Ground state of 3 logarithmic charges on the interval (−1, 3) beside 3 fixed charges

3 classical unit charges move on the interval (−1, 3), with the pair energy −ln|x − x′|. Each also has the energy U(x) = −5 ln|x + 1| − 3 ln|x| − (3/2) ln|x − 3|, from a charge 5 fixed at −1, a charge 3 fixed at 0 and a charge 3/2 fixed at 3. Find the lowest energy E₀, and how many charges lie on each side of 0.

Bounds, including the cost of any other n, are rounded outwards (lower ones down, upper ones up). Gaps come from the printed bounds.

With the order fixed, and the number n of charges left of 0, every term is convex, so the energy lies above its tangent plane and a stationary point is that sector's minimum. Following Stieltjes, let y = Π(x − x_i). The force on x_i from the other mobile charges is y″/(2y′), and must equal U′ = −5/(x + 1) − 3/x − (3/2)/(x − 3). So (x³ − 2x² − 3x)y″ + (19x² − 39x − 18)y′ vanishes at all 3 zeros of y, and is a multiple of y. The leading power fixes the factor as 63x + λ, with λ still free.

Moving 63xy to the left leaves a tridiagonal eigenvalue problem for λ:
1 ↦ −63x
x ↦ −44x² − 39x − 18
x² ↦ −23x³ − 82x² − 42x
x³ ↦ −129x³ − 72x²
The leading minors of λ minus this matrix, by the three-term recursion, are
λ
λ² + 39λ − 1134
λ³ + 121λ² + 216λ − 92988
λ⁴ + 250λ³ + 14169λ² − 129708λ − 10117548

The last has 4 real roots. Each gives a y with a different n, as isolating its zeros in interval arithmetic shows, so every sector is covered. Σx and E use the unrounded zeros.
λ | Σx | zeros | n | E, at least
−157.254 | −1.228 | −0.608, −0.403, −0.217 | 3 | 15.9789
−89.338 | 1.724 | −0.528, −0.289, 2.541 | 2 | −1.2598
−28.594 | 4.365 | −0.41, 2.104, 2.672 | 1 | −13.5193
25.186 | 6.704 | 1.671, 2.297, 2.735 | 0 | −21.193641
Each sector attains its E, so −21.193641 ≤ E₀ ≤ −21.193640, with n = 0. Any other n costs at least 7.6 more. For n = 0, y ≈ x³ − 6.704x² + 14.69x − 10.50.

Cluster bounds, for comparison. Averaging over all subsets of m charges, E is 6/(m(m − 1)) times the mean energy of a subset in the weaker field tU, with t = (m − 1)/2. The same equation gives a subset's minimum. The last column is the gap per pair, relative to the unit coupling.
m | t | best positions | minimum | factor | lower bound | gap
2 | 1/2 | 1.787, 2.682 | −7.34632 | 3 | −22.039 | 28%